Where the heavier nuclei go in He₂H₂⁵⁺ as a piece of the simple cubic lattice

Sites 1–4 are fixed at (0,0,0), (0,0,1), (0,1,1) and (1,1,1), in units of 1.8. Arrangement I has He on 1 and 2; II has He on 1 and 3; III has He on 1 and 4; IV has He on 2 and 3. The other sites hold protons. An electron in ℝ³ has H = −½Δ − Σ Zᵢ/rᵢ in atomic units, Zᵢ being the 4 charges and rᵢ its distances to them. How do I, II, III and IV rank by the ground energy E, and by E + U with the nuclear repulsion U?

Bounds are rounded outwards (lower ones down, upper ones up). Differences and the percentage come from the printed bounds.

First, each one's point group, its repulsion, and the upper bound from an atomic orbital exp(−Zᵢrᵢ) on the best site:
I (C₁): U = 7/1.8 + 4/√6.48 + 2/√9.72 is in [6.10173, 6.10174]. Site 2 feels the potential 3/1.8 + 1/2.55 ≈ 2.06, and gives E ≤ −4.05.
II (C₁): U = 6/1.8 + 5/√6.48 + 2/√9.72 is in [5.93901, 5.93902]. Site 3 feels the potential 2/1.8 + 2/2.55 ≈ 1.90, and gives E ≤ −3.89.
III (C₂): U = 5/1.8 + 4/√6.48 + 4/√9.72 is in [5.63212, 5.63213]. Site 1 feels the potential 1/1.8 + 1/2.55 + 2/3.12 ≈ 1.59, and gives E ≤ −3.58.
IV (C₂): U = 8/1.8 + 4/√6.48 + 1/√9.72 is in [6.33654, 6.33655]. Site 2 is as in I.

By Lieb's monotonicity theorem, E can't fall if none of the 6 distances shrinks. No matching of equal nuclei does that for any two of I, II, III and IV.

Write E = −k²/2. Relative to −½Δ + k²/2, each k/rᵢ has the eigenvalue 1/n on the nth shell of Sturmians (hydrogen orbitals with exponent k) about its site. Raising these to 1/(N+1) past shell N can only strengthen the attraction, and dropping them only weaken it, so finite matrices enclose E (Birman–Schwinger). The table has these enclosures, and how many of the 6 pairs they order.
N | I | II | III | IV | by E | by E+U | time
2 | [−5.65, −2.89] | [−5.58, −2.67] | [−5.57, −2.49] | [−5.66, −2.96] | 0 | 0 | 30 ms
4 | [−4.47, −3.86] | [−4.28, −3.64] | [−4.13, −3.33] | [−4.54, −4.00] | 0 | 0 | 60 ms
6 | [−4.31, −4.11] | [−4.09, −3.87] | [−3.85, −3.58] | [−4.40, −4.22] | 5 | 0 | 0.2 s
9 | [−4.256, −4.188] | [−4.026, −3.952] | [−3.765, −3.669] | [−4.346, −4.286] | 6 | 3 | 1.7 s

N = 9 leaves open I/II, I/III, II/III in E + U. The ground state is invariant under its point group, and the same shells give a floor ρ under the second invariant level. So an invariant Gaussian trial function with variance σ² has Temple's E ≥ ⟨H⟩ − σ²/(ρ − ⟨H⟩).
I: 452 functions (4.7 s) give E ≤ ⟨H⟩ ≤ −4.228972 and σ² ≤ 0.000241; with ρ = −3.67, E(I) ≥ −4.228972 − 0.000241/0.558972 ≥ −4.22941.
II: 452 functions (4.5 s) give E ≤ ⟨H⟩ ≤ −3.996022 and σ² ≤ 0.000188; with ρ = −3.71, E(II) ≥ −3.996022 − 0.000188/0.286022 ≥ −3.99668.
III: 226 functions (2.4 s) give E ≤ ⟨H⟩ ≤ −3.725246 and σ² ≤ 0.000133; with ρ = −2.83, E(III) ≥ −3.725246 − 0.000133/0.895246 ≥ −3.72540.

With the best bounds above, the differences in E are I − IV in [0.056, 0.118], II − I in [0.2322, 0.2334] and III − II in [0.27062, 0.27144]. So IV < I < II < III. The widest enclosure is 11% of the least difference between IV and III, 0.5606. The differences in E + U are III − I in [0.03395, 0.03457], II − III in [0.03544, 0.03628] and IV − II in [0.047, 0.109]. So I < III < II < IV. I beats II and I beats III in spite of more repulsion.